The transverse-field Ising model on a 7-site fragment of the face-centred cubic lattice, at Γ = 2

With Pauli matrices on 7 sites, H = C − Γ Σ Xᵢ and C = Σ J ZᵢZⱼ over 10 bonds:
J = 1 on 1–5, 2–4, 2–5, 2–6, 2–7, 3–6, 4–5, 4–6, 5–7, 6–7
Bound the lowest energy E₀.

Bounds are rounded outwards (lower ones down, upper ones up), and the values g(b) are rounded down before they are summed. Errors come from the printed bounds.

C is least, −6, in 4 configurations, such as {5,6} down, which frustrates 2–4, 2–7. So −6 − 7×2 = −20 ≤ E₀ ≤ −14, the energy with every X = 1. Give each site half of its bonds' energy, of size at most ½Σ|J|. Xᵢ anticommutes with that, so E₀ ≥ −2×√(2² + 0.5²) − 2×√(2² + 1.5²) − 3×√(2² + 2²) ≥ −17.609. That ignores frustration. Sharing out only 0.9C, and bounding the rest by C's minimum, E₀ ≥ −0.1×6 − 2×√(2² + 0.45²) − 2×√(2² + 1.35²) − 3×√(2² + 1.8²) ≥ −17.599.

No off-diagonal element is positive, so E₀ ≥ min Hψ/ψ over configurations, for any ψ > 0 (Barta). Take ψ = r^(C/2) with r = 0.812. If flipping site i raises C by 2bᵢ, then Hψ/ψ = Σ g(bᵢ) with g(b) = −b/2 − 2×0.812ᵇ, which is at least −2.87 at b = 4, −2.571 at 3, −2.319 at 2, −2.124 at 1, −2 at 0, −1.964 at −1, −2.034 at −2, −2.236 at −3, −2.601 at −4. The worst configuration at each value of C:
C | configurations | down spins of the worst | Hψ/ψ
−6 | 4 | {5,6} | 2g(4) + 4g(1) + g(0) ≥ −16.236
−4 | 16 | {1,2,5,6} | 2g(3) + g(2) + g(1) + 2g(0) + g(−1) ≥ −15.549
−2 | 30 | {1,2,3,5,6} | 2g(3) + 3g(0) + 2g(−1) ≥ −15.07
0 | 36 | {3,5} | g(4) + 2g(1) + 2g(−1) + 2g(−2) ≥ −15.114
2 | 26 | {5} | g(4) + g(1) + 3g(−1) + g(−2) + g(−4) ≥ −15.521
4 | 8 | {4} | g(3) + 2g(−1) + 3g(−2) + g(−3) ≥ −14.837
6 | 2 | {1,3} | 2g(1) + 2g(−2) + 2g(−3) + g(−4) ≥ −15.389
8 | 4 | {1} | g(1) + g(−1) + g(−2) + 2g(−3) + 2g(−4) ≥ −15.796
10 | 2 | {} | 2g(−1) + 2g(−3) + 3g(−4) ≥ −16.203
So Barta's bound is E₀ ≥ −16.236.

The eigenvector certifies −15.05482 ≤ E₀ ≤ −15.05481. It has mean X ≈ 0.93, and weight ≈ 0.13 on the 4 minima of C. Optimized Barta and Rayleigh bounds, with sizes counted after symmetry, and errors from that upper end relative to the 1.05481 that it gains below −14:
  log ψ ∝ C (1 parameter): −16.230 (111%) and −15.020 (3.3%)
  a weight per bond (4 parameters): −15.831 (74%) and −15.029 (2.4%)
  + ZᵢZⱼ at distance 2 (8 parameters): −15.243 (18%) and −15.0534 (0.13%)
  + all ZᵢZⱼ (10 parameters): −15.135 (7.6%) and −15.05439 (0.040%)
  + any function of each bᵢ (15 parameters): −15.079 (2.3%) and −15.05474 (<0.01%)
Minimizing ⟨H⟩ subject only to ⟨O†O⟩ ≥ 0 needs no enumeration. It gives −15.116 (5.8%; 34 moments) with O spanned by 1 and single Paulis, −15.116 (5.8%; 57 moments) with bond ZZ too and −15.05529 (0.046%; 230 moments, 0.1 s) with all bond strings.

The two simple lower bounds at other fields, each retuned, with wC shared out among the sites and the rest bounded by C's minimum:
Γ | w | anticommutation ≥ | r | Barta ≥ | E₀ ≤
0.25 | 0.1 | −7.46 | 0.502 | −6.79 | −6.37
1 | 0.45 | −11.80 | 0.71 | −10.35 | −9.03
3 | 1 | −23.61 | 0.862 | −22.66 | −21.72
10 | 1 | −70.85 | 0.9526 | −70.58 | −70.23